Three spinless fermions on a ring with a barrier

Three spinless fermions (ħ = m = 1) move in the continuum on a ring of circumference 8, with −4 ≤ x ≤ 4, in the potential v(x) = χ[−0.5, 0.5], where χ is 1 on its interval and 0 elsewhere. They have the softened dipolar repulsion w(r) = 0.5/(r² + 0.5625)^(3/2) along the chord r = (8/π)|sin(πΔx/8)|. E is the lowest level without flux. What does a flux Φ of half a quantum do?

Bounds, including those on w and one-particle levels, are rounded outwards (lower ones down, upper ones up). Tabulated gaps come from the printed numbers.

The lowest one-particle levels are:
Φ | orbital | free wavenumber | energy to first order in v | certified at least
0 | 1 | 0 | 0 + 0.125 | 0.056
0 | 2, 3 | ±(1/4)π | 0.308 + 0.125 ± 0.113 | 0.319, 0.516
0 | 4, 5 | ±(1/2)π | 1.234 + 0.125 ± 0.080 | 1.273, 1.467
½ | 1, 2 | ±(1/8)π | 0.077 + 0.125 ± 0.122 | 0.079, 0.228
½ | 3, 4 | ±(3/8)π | 0.694 + 0.125 ± 0.098 | 0.717, 0.926
Dropping w gives E ≥ 0.056 + 0.319 + 0.516 = 0.891, and w ≥ w(8/π) ≥ 0.026 for each of three pairs raises that to 0.969.

A preliminary trial state gives E ≤ 1.13. Bazley's inequality w ≥ P[P(w + c)⁻¹P]⁻¹P − c holds for any projection P and shift c > 0. If P keeps the orbital products with energy under the cutoff 1.13 + 3c, all others stay at or above 1.13, and a finite matrix gives the bound. Projected singly, the pairs in the orbitals (1,2,3), even or odd under exchange, would trade means for harmonic means:
pair | number | ⟨w⟩ | 1/⟨1/(w + 0.2)⟩ − 0.2
(1,2) odd | 1 | 0.238 − 0.178 ≈ 0.060 | 0.049
(1,3) odd | 1 | 0.211 − 0.140 ≈ 0.071 | 0.056
(2,3) odd | 1 | 0.197 − 0.090 ≈ 0.107 | 0.080
First order is about 0.891 + 0.060 + 0.071 + 0.107 ≈ 1.129. The cutoff 1.73 keeps two states and gives 1.079. The best trial state's main configurations in the first eight orbitals have these uncertified weights.
orbitals | energy | in that matrix's lowest state | in the best trial state
(1,2,3) | 0.056 + 0.319 + 0.516 = 0.891 | 1.0000 | 0.9963
(1,4,5) | 0.056 + 1.273 + 1.467 = 2.796 | left out | 0.0018
(1,3,4) | 0.056 + 0.516 + 1.273 = 1.845 | left out | 0.0012
all others | – | under 0.0005 | 0.0007

Rayleigh–Ritz gives upper bounds, and gaps are relative to w's effect, 0.232.
c | cutoff | states | lower | upper | gap | time
0.2 | 1.73 | 2 | 1.079 | 1.131 | 22% | 20 ms
0.7 | 3.23 | 9 | 1.113 | 1.126 | 5.6% | 20 ms
1.5 | 5.63 | 32 | 1.1195 | 1.1240 | 1.9% | 30 ms
3 | 10.13 | 93 | 1.12210 | 1.12306 | 0.41% | 30 ms
7 | 22.13 | 345 | 1.122732 | 1.122806 | 0.032% | 70 ms
15 | 46.13 | 1094 | 1.122772 | 1.122790 | 0.0078% | 0.56 s
So 1.122772 ≤ E ≤ 1.122790. Even without w, the enclosures of the orbital energies would leave a gap of 1.6×10⁻⁵. The trial state has ⟨Σw⟩ ≈ 0.223 and largest natural occupations 1.000, 0.998, 0.998, 0.002.

The same method encloses the other state.
state | bound without w | main orbitals and weight | lower | upper | minus E
lowest level at Φ = ½ | 1.024 | (1,2,3), over 99% | 1.253069 | 1.253083 | [0.130279, 0.130311]
The flux raises the ground state by between 0.130279 and 0.130311.

Other repulsions give:
w | ground state at Φ = 0 | at Φ = ½ | shift
0.05/(r² + 0.5625)^(3/2) | [0.91612, 0.91615] | [1.04887, 1.04890] | [0.13272, 0.13278]
0.125/(r² + 0.5625)^(3/2) | [0.95143, 0.95146] | [1.08379, 1.08381] | [0.13233, 0.13238]
0.25/(r² + 0.5625)^(3/2) | [1.00947, 1.00950] | [1.14116, 1.14118] | [0.13166, 0.13171]
0.75/(r² + 0.5625)^(3/2) | [1.23274, 1.23278] | [1.36164, 1.36167] | [0.12886, 0.12893]